A ferromagnet with one antiferromagnetic bond on a graph of seven sites and eleven bonds

For spins ½, Dᵢⱼ = 1/4 − Sᵢ·Sⱼ projects a pair on its singlet. Up to which K is the polarized state, of energy 0, a ground state?
  (a) H = D₁₂ + D₁₃ + D₁₄ + D₂₅ + D₃₄ + D₃₆ + D₄₅ + D₄₆ + D₅₇ + D₆₇ − K·D₃₅
  (b) H = 2D₁₂ + 3D₁₃ + 3D₁₄ + 3D₂₅ + 2D₃₄ + 2D₃₅ + 3D₃₆ + 2D₄₅ + 3D₄₆ + 3D₅₇ − K·D₆₇
  (c) H = 4D₁₂ + D₁₃ + D₁₄ + D₂₅ + 4D₃₄ + D₃₅ + D₄₅ + D₄₆ + D₅₇ + 4D₆₇ − K·D₃₆
  (d) H = 2D₁₂ + 4D₁₃ + 4D₁₄ + 4D₃₄ + 4D₃₅ + D₃₆ + 4D₄₅ + D₄₆ + D₅₇ + 4D₆₇ − K·D₂₅

Bounds are rounded outwards (lower ones down, upper ones up).

(a) By the octopus inequality of Caputo, Liggett and Richthammer, a star of positive couplings obeys Σᵢ JᵢDₖᵢ ≥ Σ JᵢJⱼDᵢⱼ/ΣJ, summed over the pairs of its ends, just as a star of conductances equals a mesh. Remove sites 2, 7, 1, 4 and 6 in turn:
  D₁₂ + D₂₅ ≥ (1/2)D₁₅
  D₅₇ + D₆₇ ≥ (1/2)D₅₆
  D₁₃ + D₁₄ + (1/2)D₁₅ ≥ (2/5)D₃₄ + (1/5)D₃₅ + (1/5)D₄₅, making (7/5)D₃₄ and (6/5)D₄₅
  (7/5)D₃₄ + (6/5)D₄₅ + D₄₆ ≥ (7/15)D₃₅ + (7/18)D₃₆ + (1/3)D₅₆, making (2/3)D₃₅, (25/18)D₃₆ and (5/6)D₅₆
  (25/18)D₃₆ + (5/6)D₅₆ ≥ (25/48)D₃₅, making (19/16)D₃₅
So H ≥ (19/16 − K)D₃₅, whatever the number of flipped spins.

One flipped spin with amplitudes cᵢ has 2⟨ψ|Dᵢⱼ|ψ⟩ = (cᵢ − cⱼ)². Take the network's voltages, in reverse order: c₃ = 16, c₅ = 0,
  c₆ = (5c₃ + 3c₅)/8 = 10
  c₄ = (7c₃ + 6c₅ + 5c₆)/18 = 9
  c₁ = (2c₃ + 2c₄ + c₅)/5 = 10
  c₇ = (c₅ + c₆)/2 = 5
  c₂ = (c₁ + c₅)/2 = 5
Then 2⟨ψ|H|ψ⟩ = 5² + 6² + 1² + 5² + 7² + 6² + 9² + 1² + 5² + 5² − 16²K = 304 − 256K. The threshold is exactly K = 19/16 = 1.1875.

Subtracting the mean of c leaves this unchanged, and makes the squared norm 587 − 55²/7 = 1084/7. At K = 2, then, the ground-state energy is at least 19/16 − 2 = −13/16 = −0.8125 and at most (304 − 512)/(2·(1084/7)) = −182/271 ≤ −0.6715. Numerically (uncertified) it is −0.713.

(b) Remove sites 2, 1, 3, 4 and 5 in turn:
  2D₁₂ + 3D₂₅ ≥ (6/5)D₁₅
  3D₁₃ + 3D₁₄ + (6/5)D₁₅ ≥ (5/4)D₃₄ + (1/2)D₃₅ + (1/2)D₄₅, making (13/4)D₃₄, (5/2)D₃₅ and (5/2)D₄₅
  (13/4)D₃₄ + (5/2)D₃₅ + 3D₃₆ ≥ (13/14)D₄₅ + (39/35)D₄₆ + (6/7)D₅₆, making (24/7)D₄₅ and (144/35)D₄₆
  (24/7)D₄₅ + (144/35)D₄₆ ≥ (144/77)D₅₆, making (30/11)D₅₆
  (30/11)D₅₆ + 3D₅₇ ≥ (10/7)D₆₇
So H ≥ (10/7 − K)D₆₇.

The voltages are c₆ = 21, c₇ = 0,
  c₅ = (11c₇ + 10c₆)/21 = 10
  c₄ = (5c₅ + 6c₆)/11 = 16
  c₃ = (13c₄ + 10c₅ + 12c₆)/35 = 16
  c₁ = (5c₃ + 5c₄ + 2c₅)/12 = 15
  c₂ = (2c₁ + 3c₅)/5 = 12
Then 2⟨ψ|H|ψ⟩ = 2·3² + 3·1² + 3·1² + 3·2² + 2·6² + 3·5² + 2·6² + 3·5² + 3·10² − 21²K = 630 − 441K. The threshold is exactly K = 10/7 ≈ 1.4286.

The squared norm becomes 1422 − 90²/7 = 1854/7. At K = 2, then, the ground-state energy is at least 10/7 − 2 = −4/7 ≥ −0.5715 and at most (630 − 882)/(2·(1854/7)) = −49/103 ≤ −0.4757. Numerically it is −0.485.

(c) Remove sites 2, 7, 1, 4 and 5 in turn:
  4D₁₂ + D₂₅ ≥ (4/5)D₁₅
  D₅₇ + 4D₆₇ ≥ (4/5)D₅₆
  D₁₃ + D₁₄ + (4/5)D₁₅ ≥ (5/14)D₃₄ + (2/7)D₃₅ + (2/7)D₄₅, making (61/14)D₃₄, (9/7)D₃₅ and (9/7)D₄₅
  (61/14)D₃₄ + (9/7)D₄₅ + D₄₆ ≥ (183/217)D₃₅ + (61/93)D₃₆ + (6/31)D₅₆, making (66/31)D₃₅ and (154/155)D₅₆
  (66/31)D₃₅ + (154/155)D₅₆ ≥ (21/31)D₃₆, making (4/3)D₃₆
So H ≥ (4/3 − K)D₃₆.

The voltages are c₃ = 66, c₆ = 0,
  c₅ = (15c₃ + 7c₆)/22 = 45
  c₄ = (61c₃ + 18c₅ + 14c₆)/93 = 52
  c₁ = (5c₃ + 5c₄ + 4c₅)/14 = 55
  c₇ = (c₅ + 4c₆)/5 = 9
  c₂ = (4c₁ + c₅)/5 = 53
Then 2⟨ψ|H|ψ⟩ = 4·2² + 11² + 3² + 8² + 4·14² + 21² + 7² + 52² + 36² + 4·9² − 66²K = 5808 − 4356K. The threshold is exactly K = 4/3 ≈ 1.3333.

The squared norm becomes 15000 − 280²/7 = 3800. At K = 2, then, the ground-state energy is at least 4/3 − 2 = −2/3 ≥ −0.6667 and at most (5808 − 8712)/(2·3800) = −363/950 ≤ −0.3821. Numerically it is −0.422.

(d) Remove sites 7, 1, 6, 3 and 4 in turn:
  D₅₇ + 4D₆₇ ≥ (4/5)D₅₆
  2D₁₂ + 4D₁₃ + 4D₁₄ ≥ (4/5)D₂₃ + (4/5)D₂₄ + (8/5)D₃₄, making (28/5)D₃₄
  D₃₆ + D₄₆ + (4/5)D₅₆ ≥ (5/14)D₃₄ + (2/7)D₃₅ + (2/7)D₄₅, making (417/70)D₃₄, (30/7)D₃₅ and (30/7)D₄₅
  (4/5)D₂₃ + (417/70)D₃₄ + (30/7)D₃₅ ≥ (1668/3865)D₂₄ + (240/773)D₂₅ + (12510/5411)D₄₅, making (952/773)D₂₄ and (5100/773)D₄₅
  (952/773)D₂₄ + (5100/773)D₄₅ ≥ (71400/68797)D₂₅, making (120/89)D₂₅
So H ≥ (120/89 − K)D₂₅.

The voltages are c₂ = 89, c₅ = 0,
  c₄ = (75c₅ + 14c₂)/89 = 14
  c₃ = (417c₄ + 300c₅ + 56c₂)/773 = 14
  c₆ = (5c₃ + 5c₄ + 4c₅)/14 = 10
  c₁ = (c₂ + 2c₃ + 2c₄)/5 = 29
  c₇ = (c₅ + 4c₆)/5 = 8
Then 2⟨ψ|H|ψ⟩ = 2·60² + 4·15² + 4·15² + 4·14² + 4² + 4·14² + 4² + 8² + 4·2² − 89²K = 10680 − 7921K. The threshold is exactly K = 120/89 ≈ 1.3483.

The squared norm becomes 9318 − 164²/7 = 38330/7. At K = 2, then, the ground-state energy is at least 120/89 − 2 = −58/89 ≥ −0.6517 and at most (10680 − 15842)/(2·(38330/7)) ≤ −0.4713. Numerically it is −0.497.